A one-dimensional complex A₂BC with contact forces

The real line holds two bosons A of mass 3 and charge −1, one particle B of mass 5 and charge 1 and one particle C of mass 1 and charge 4. H = Σpᵢ²/2mᵢ + Σgᵢⱼδ(xᵢ − xⱼ) over six pairs (ħ = 1), with the charges' products g(AA) = 1, g(AB) = −1, g(AC) = −4 and g(BC) = 4. Is A₂BC stable, and where is the bottom E of its spectrum?

Decimal bounds are rounded outwards (lower ones down, upper ones up). Percentages come from the printed bounds.

A pair of reduced mass μ has the cusp exp(−κ|x|), with κ = −μg: κ(AA) = −1 × 3/2 = −3/2, κ(AB) = 1 × 15/8 = 15/8, κ(AC) = 4 × 3/4 = 3 and κ(BC) = −4 × 5/6 = −10/3. So AB is bound at −½ × 15/8 × 1 = −15/16 and AC is bound at −½ × 3 × 4 = −6.

Hall–Post: the internal kinetic energy is the sum of the pairs' relative ones with weights (mᵢ + mⱼ)/12, and each weight divides that pair's energy. Dropping the AA and BC repulsion leaves E ≥ −2 × (15/16)/(2/3) − 2 × 6/(1/3) = −621/16 = −38.8125.

Barta: E is at least the least Hψ/ψ of any positive ψ. The product ψ of the six cusps cancels every δ, and decays in each gap at the rate a = Σκ of the pairs spanning it. With vᵢ = −∂ᵢ ln ψ/mᵢ, the six orderings up to reflection have
ordering | a | v | Hψ/ψ = −Σ½mv² | probability, rounded to sum to 1
AABC | 27/8, 39/4, 8/3 | −9/8, −17/8, 17/12, 8/3 | −243/128 − 867/128 − 1445/288 − 32/9 = −3311/192 | 0.0002
AACB | 27/8, 39/4, 5/12 | −9/8, −17/8, 28/3, 1/12 | −243/128 − 867/128 − 392/9 − 5/288 = −10031/192 | 0.0017
ABAC | 27/8, 1/24, 8/3 | −9/8, 2/3, −7/8, 8/3 | −243/128 − 10/9 − 147/128 − 32/9 = −1481/192 | 0.0613
ABCA | 27/8, 1/24, 27/8 | −9/8, 2/3, −10/3, 9/8 | −243/128 − 10/9 − 50/9 − 243/128 = −2009/192 | 0.0484
ACAB | 27/8, 1/24, 5/12 | −9/8, 10/3, −1/8, 1/12 | −243/128 − 50/9 − 3/128 − 5/288 = −1439/192 | 0.3921
BAAC | 5/12, 1/24, 8/3 | −1/12, 1/8, −7/8, 8/3 | −5/288 − 3/128 − 147/128 − 32/9 = −911/192 | 0.4963
The least value, in AACB, proves E ≥ −10031/192 ≥ −52.2448. The probabilities go as 1/Πa, and averaging with their unrounded values gives E ≤ −6.3647.

The v need not be a gradient. Squaring ∂ᵢ + mᵢvᵢ proves E ≥ −max Σ½mv² whenever the separation speeds of two neighbours, before and after their exchange, add up to at least −2g: −2 for AA, 2 for AB, 8 for AC and −8 for BC. The optimum rounds to this, with v reversed and negated in mirror images.
ordering | v | Σ½mv²
AABC | −0.89, −1.89, 1.67, 0 | 13.51855
AACB | −0.28, −1.28, 4.68, 0 | 13.5264
ABAC | −1.45, 0.62, −0.94, 4.02 | 13.52035
ABCA | −2.04, 1.23, −2.28, 0.76 | 13.49025
ACAB | −2.38, −0.32, 1.72, 0.45 | 13.49165
BAAC | −0.12, −0.19, −1.19, 4.75 | 13.49555
In AACB, for instance, AA has 2 × (−1) = −2, AC has 5.96 + 2.04 = 8 with ACAB and CB has −4.68 − 1.67 = −6.35 with AABC. Hence E ≥ −13.5264.

For an upper bound, let the rate in a gap depend freely on the two groups that it separates: a = 3.5 for A–ABC, 0.01 for B–A₂C, 5.2 for C–A₂B, 5.3 for A₂–BC and 3.4 for AB–AC.
ordering | probability, rounded to sum to 1 | v | Σ½mv² | contacts Σga
AABC | 0.0005 | −7/6, −0.6, 0.02, 5.2 | 16.10 | 3.5 − 5.3 + 20.8 = 19
AACB | 0.2765 | −7/6, −0.6, 5.29, 0.002 | 16.57 | 3.5 − 21.2 + 0.04 = −17.66
ABAC | 0.0008 | −7/6, 0.02, −0.6, 5.2 | 16.10 | −3.5 − 3.4 − 20.8 = −27.7
ABCA | 0.0012 | −7/6, 0.02, −0.1, 7/6 | 4.089 | −3.5 + 13.6 − 14 = −3.9
ACAB | 0.4309 | −7/6, 0.1, 1.13, 0.002 | 3.962 | −14 − 13.6 − 0.01 = −27.61
BAAC | 0.2901 | −0.002, −1.13, −0.6, 5.2 | 15.98 | −0.01 + 3.4 − 20.8 = −17.41
The unrounded entries give E ≤ −10.8975, and sums of 3, 8 and 24 such functions, with identical particles told apart and then symmetrized, give −11.2698, −11.4060 and −11.4820 (1.3 s).

Against E ≤ −11.4820, relative gaps are 238% for Hall–Post, 355% for Barta and 18% for the unrounded v, whose bound is −13.5060 (10 ms). Dropping the AA repulsion lowers that to −14.762. Dropping the BC repulsion lowers that to −15.760.

The same bound on the fragments gives thresholds of at least −13.2426 for B + A₂C, −111/16 for AB + AC, at least −6.1075 for A + ABC, at least −1.5429 for C + A₂B and 0 for A₂ + BC. The upper bound is not below the value for B + A₂C, so stability is left open.